Energy bounds for the spin-½ Heisenberg chain with bonds from the substitution A → ABAB, B → A

An infinite chain has spins Sₙ of length ½ (ħ = 1). A bond of type A adds Sₙ·Sₙ₊₁ to H, and one of type B adds −2 Sₙ·Sₙ₊₁. The letters are those of the infinite word that A → ABAB, B → A generates. Bound the ground-state energy per site, e.

Bounds are rounded outwards (lower ones down, upper ones up). Gaps come from the printed bounds.

The word begins ABABAABABAABABABABAABABA. The letter counts transform by [[2, 1], [2, 0]], with leading eigenvalue 1 + √3, so A and B have frequencies √3/3 and (3 − √3)/3. Counting longer words in the substituted ones gives theirs likewise. Share each term equally among the windows of three spins that hold it. H is the sum of the windows' operators, so e is at least the mean of their lowest levels.

bonds | frequency | operator | lowest level
AA | (−3 + 2√3)/3 | 0.5 S₁·S₂ + 0.5 S₂·S₃ | −0.5
AB | (3 − √3)/3 | 0.5 S₁·S₂ − S₂·S₃ | (1 − 2√7)/8 ≈ −0.53644
BA | (3 − √3)/3 | −S₁·S₂ + 0.5 S₂·S₃ | (1 − 2√7)/8 ≈ −0.53644

So e ≥ −0.5309.

On four spins equal shares give −0.5295. Shares may depend on the word, if they still add up along the chain. These optimized and rounded ones do better:

bonds | frequency | operator | lowest level
AAB | (−3 + 2√3)/3 | 0.4 S₁·S₂ + 0.6 S₂·S₃ − S₃·S₄ | −0.7074
ABA | (3 − √3)/3 | 0 | 0
BAA | (−3 + 2√3)/3 | −S₁·S₂ + 0.6 S₂·S₃ + 0.4 S₃·S₄ | −0.7074
BAB | 2 − √3 | −S₁·S₂ + S₂·S₃ − S₃·S₄ | (1 − 2√7)/4 ≈ −1.0729

So e ≥ −0.5064.

On five spins equal shares give −0.5059. These optimized and rounded ones do better:

bonds | frequency | operator | lowest level
AABA | (−3 + 2√3)/3 | 0.2 S₁·S₂ + 0.2 S₂·S₃ − 0.4 S₃·S₄ + 0.1 S₄·S₅ | −0.3417
ABAA | (−3 + 2√3)/3 | 0.1 S₁·S₂ − 0.4 S₂·S₃ + 0.2 S₃·S₄ + 0.2 S₄·S₅ | −0.3417
ABAB | 2 − √3 | 0.1 S₁·S₂ − 0.6 S₂·S₃ + 0.4 S₃·S₄ − 0.4 S₄·S₅ | −0.5090
BAAB | (−3 + 2√3)/3 | −0.6 S₁·S₂ + 0.5 S₂·S₃ + 0.5 S₃·S₄ − 0.6 S₄·S₅ | −(5 + √609)/40 ≈ −0.7419
BABA | 2 − √3 | −0.4 S₁·S₂ + 0.4 S₂·S₃ − 0.6 S₃·S₄ + 0.1 S₄·S₅ | −0.5090

So e ≥ −0.4933.

From above, cut the chain into blocks in symmetrized ground states, so that cut bonds average to zero. For example, open blocks have ground energies −0.750 for A, −0.500 for B, −1.432 for AAB, −1.732 for ABA and −1.541 for BAB. Optimized cuts give e ≤ −0.336 for blocks of up to 2 spins, −0.409 for 4, −0.431 for 6, −0.441 for 8, −0.450 for 10, −0.453 for 12 and −0.458 for 14. With up to six, the main blocks are ABABA (46% of the spins), AABAB (17%) and BABAA (17%). After 7 substitutions A and B become blocks of 1552 and 568 spins that tile the chain with the frequencies of A and B. On them, matrix-product states of bond dimension 16 have energies of at most −736.45 and −269.38, so the mean energy over the mean length gives e ≤ −0.4744.

In the optimized lower bounds below, each window may pass to the next any operator on their common spins, which can beat the shares printed above. A gap is the distance to −0.4744, as a fraction of |e| ≈ 0.4744.

spins | words | equal shares | gap | optimized | gap | time
3 | 3 | −0.5309 | 12% | −0.5309 | 12% | 0.08 s
4 | 4 | −0.5295 | 12% | −0.5063 | 6.7% | 0.1 s
5 | 5 | −0.5059 | 6.6% | −0.489 | 3.1% | 0.2 s
6 | 6 | −0.5051 | 6.5% | −0.486 | 2.4% | 0.5 s
7 | 7 | −0.498 | 5.0% | −0.4812 | 1.4% | 0.7 s
8 | 9 | −0.496 | 4.6% | −0.4787 | 0.91% | 3 s

Hence −0.4787 ≤ e ≤ −0.4744. The lower bound comes from the optimized windows of eight spins in this table, by a separate certificate that is not printed.